Young-diagram inequalities for an SU(3) strip with four sites, one hexagon, one octagon and one pendant site per cell

For each n ∈ ℤ, the sites aₙ, bₙ, cₙ and dₙ have three states (colours), P swaps two sites, and

H = Σₙ [2 [P(aₙ, bₙ) + P(aₙ, aₙ₊₁) + P(cₙ, dₙ) + P(cₙ, cₙ₊₁)] + P(bₙ, cₙ)].

Bound the ground-state energy per cell, e, in exact rationals.

Bounds are rounded outwards (lower ones down, upper ones up), but values after ≈ are rounded to the nearest. The gap and percentages come from the printed bounds.

Averaged over n, let x = ⟨P(aₙ, bₙ)⟩, y = ⟨P(aₙ, aₙ₊₁)⟩, z = ⟨P(bₙ, cₙ)⟩, u = ⟨P(cₙ, dₙ)⟩ and v = ⟨P(cₙ, cₙ₊₁)⟩, so that e = 2x + 2y + z + 2u + 2v. A block here is two groups of sites, with one coupling inside each and one between them. The sum P(A) of all swaps in a group equals Σ(column − row) over the boxes of its Young diagram, which has at most three rows and is written by row lengths. The swaps across are P(A; B) = P(A ∪ B) − P(A) − P(B), and α⊗β → γ gives the diagrams of A, B and A ∪ B. A block's lowest level, averaged over its images under the lattice's symmetries, is a linear inequality on the means, and a linear program combines these.

Single bonds give x ≥ −1, y ≥ −1, z ≥ −1, u ≥ −1 and v ≥ −1, so e ≥ −2 − 2 − 1 − 2 − 2 = −9. Such blocks of three gain nothing in x, y, z, u and v alone.

Blocks of four sites:
- P(a₁, b₂, a₃; a₂) is least for [21]⊗[1] → [211], at −2 − 0 = −2, so x + 2y ≥ −2 (the last optimum had −3).
- P(b₁, d₁, c₂; c₁) is least for [21]⊗[1] → [211], at −2 − 0 = −2, so z + u + v ≥ −2 (was −3).
- P(c₁, d₂, c₃; c₂) is least for [21]⊗[1] → [211], at −2 − 0 = −2, so u + 2v ≥ −2 (was −3).
Then e = x + (x + 2y) + (z + u + v) + (1/2)u + (1/2)(u + 2v) ≥ −1 − 2 − 2 − 1/2 − 1 = −13/2 = −6.5. An optimal point is x = −1, y = −1/2, z = −1/2, u = −1, v = −1/2.

Blocks of five sites:
- P(c₁, b₂, d₂, c₃; c₂) is least for [22]⊗[1] → [221], at −2 − 0 = −2, tied with [31]⊗[1] → [311], so z + u + 2v ≥ −2 (was −5/2).
Then e = x + (x + 2y) + (z + u + 2v) + u ≥ −1 − 2 − 2 − 1 = −6. An optimal point is x = −1, y = −1/2, z = −1, u = −1, v = 0. Such blocks of six gain nothing in x, y, z, u and v alone.

Bring in the uncoupled p = ⟨P(aₙ, bₙ₊₁) + P(bₙ, aₙ₊₁)⟩/2 and q = ⟨P(aₙ, aₙ₊₂)⟩, which must cancel in the end:
- 3P(a₁, b₂, a₃; a₂) − P(a₁, b₂, a₃) is least for [21]⊗[1] → [211], at 3(−2 − 0) − 0 = −6, tied with [3]⊗[1] → [31], so 3x + 6y − 2p − q ≥ −6.
- 2P(b₁, b₂, a₃; a₁, a₂) + P(a₁, a₂) is least for [21]⊗[2] → [221], at 2(−2 − 0 − 1) + 1 = −5, tied with [3]⊗[11] → [311], so 4x + 3y + 4p + 2q ≥ −5.
Then e = (2/3)x + (4/15)(3x + 6y − 2p − q) + (2/15)(4x + 3y + 4p + 2q) + (z + u + 2v) + u ≥ −2/3 − 8/5 − 2/3 − 2 − 1 = −89/15 ≈ −5.9333. An optimal point is x = −1, y = −7/15, z = −1, u = −1, v = 0, p = 1/15, q = 1/15.

Bring in the uncoupled r = ⟨P(bₙ, bₙ₊₁)⟩ and t = ⟨P(aₙ, bₙ₊₂) + P(bₙ, aₙ₊₂)⟩/2, which must cancel in the end:
- 2P(b₁, a₂; a₁) − P(b₁, a₂) is least for [11]⊗[1] → [111], at 2(−3 + 1) − (−1) = −3, tied with [2]⊗[1] → [21], so 2x + 2y − p ≥ −3.
- 3P(b₁, b₂, a₃; a₁, a₂) + P(b₁, b₂, a₃) + 3P(a₁, a₂) is least for [21]⊗[11] → [221], at 3(−2 − 0 + 1) + 0 + 3×(−1) = −6, tied with [21]⊗[2] → [221] and [3]⊗[11] → [311], so 6x + 6y + 7p + 3q + r + t ≥ −6.
- −3P(a₂, b₂, a₃; b₁) + P(a₂, b₂, a₃) is least for [111]⊗[1] → [211], at −3(−2 + 3) + (−3) = −6, tied with [21]⊗[1] → [31] and [3]⊗[1] → [4], so x + y − 2p − 3r − 3t ≥ −6.
Then e = (18/25)x + (2/75)(2x + 2y − p) + (6/25)(3x + 6y − 2p − q) + (2/25)(6x + 6y + 7p + 3q + r + t) + (2/75)(x + y − 2p − 3r − 3t) + (z + u + 2v) + u ≥ −18/25 − 2/25 − 36/25 − 12/25 − 4/25 − 2 − 1 = −147/25 = −5.88. An optimal point is x = −1, y = −11/25, z = −1, u = −1, v = 0, p = 3/25, q = 3/25, r = 14/25, t = 22/25.

All two-group blocks of up to six among nine consecutive sites (ordered a₁, b₁, c₁, d₁, a₂, …), with 26 unknowns, stay at −147/25. The uncoupled p, q, r and t were picked with hindsight, by trying subsets of the means in this program's certificate.

From above, take products of antisymmetrized blocks. A swap is −1 inside one, and between blocks its mean is the chance of equal colours. Periods of 1, 2 and 3 cells were searched.
- Single sites, repeated every two cells: give colour 1 to a₁, c₁, b₂, d₂ and colour 2 to b₁, d₁, a₂, c₂. Then x = 0, y = 0, z = 0, u = 0 and v = 0, so e ≤ 0.
- Pairs, repeated every two cells: antisymmetrize a₁b₁ in colours {1, 2}, c₁d₁ in colours {1, 3}, a₂b₂ in colours {1, 3} and c₂d₂ in colours {1, 2}. Then x = −1, y = 1/4, z = 1/4, u = −1 and v = 1/4, so e ≤ −11/4 = −2.75.
- Up to three sites, repeated every two cells: antisymmetrize a₁b₁a₂ in a singlet, c₁d₁ in colours {1, 2} and b₂c₂d₂ in a singlet. Then x = (−1 + 1/3)/2 = −1/3, y = (−1 + 1/3)/2 = −1/3, z = (1/3 − 1)/2 = −1/3, u = −1 and v = 1/3, so e ≤ −3.

Numerically, weighted clusters of 9 sites certify e ≥ −5.774 (0.5 s for the best cluster tried), and a matrix-product state of bond dimension 32 certifies e ≤ −4.467 (3 s). The gap between the rational bounds −147/25 and −3 is 2.88, about 39% of the best upper bound's depth below the infinite-temperature energy of 3.

The matrix-product state has x = −0.815, y = −0.313, z = −0.041, u = −0.770, v = −0.315, p = 0.169, q = 0.463, r = 0.523 and t = 0.397 (uncertified).

With coupling J on the x, y, u and v bonds, e = Jx + Jy + z + Ju + Jv. Leaving out the uncoupled pairs, the inequalities above give:

J | optimal x, y, z, u, v | e ≥
0 to 2 | −1, −1/2, −1, −1, 0 | −1 − (5/2)J
2 to 4 | −1, −1/2, 0, −1, −1/2 | −3J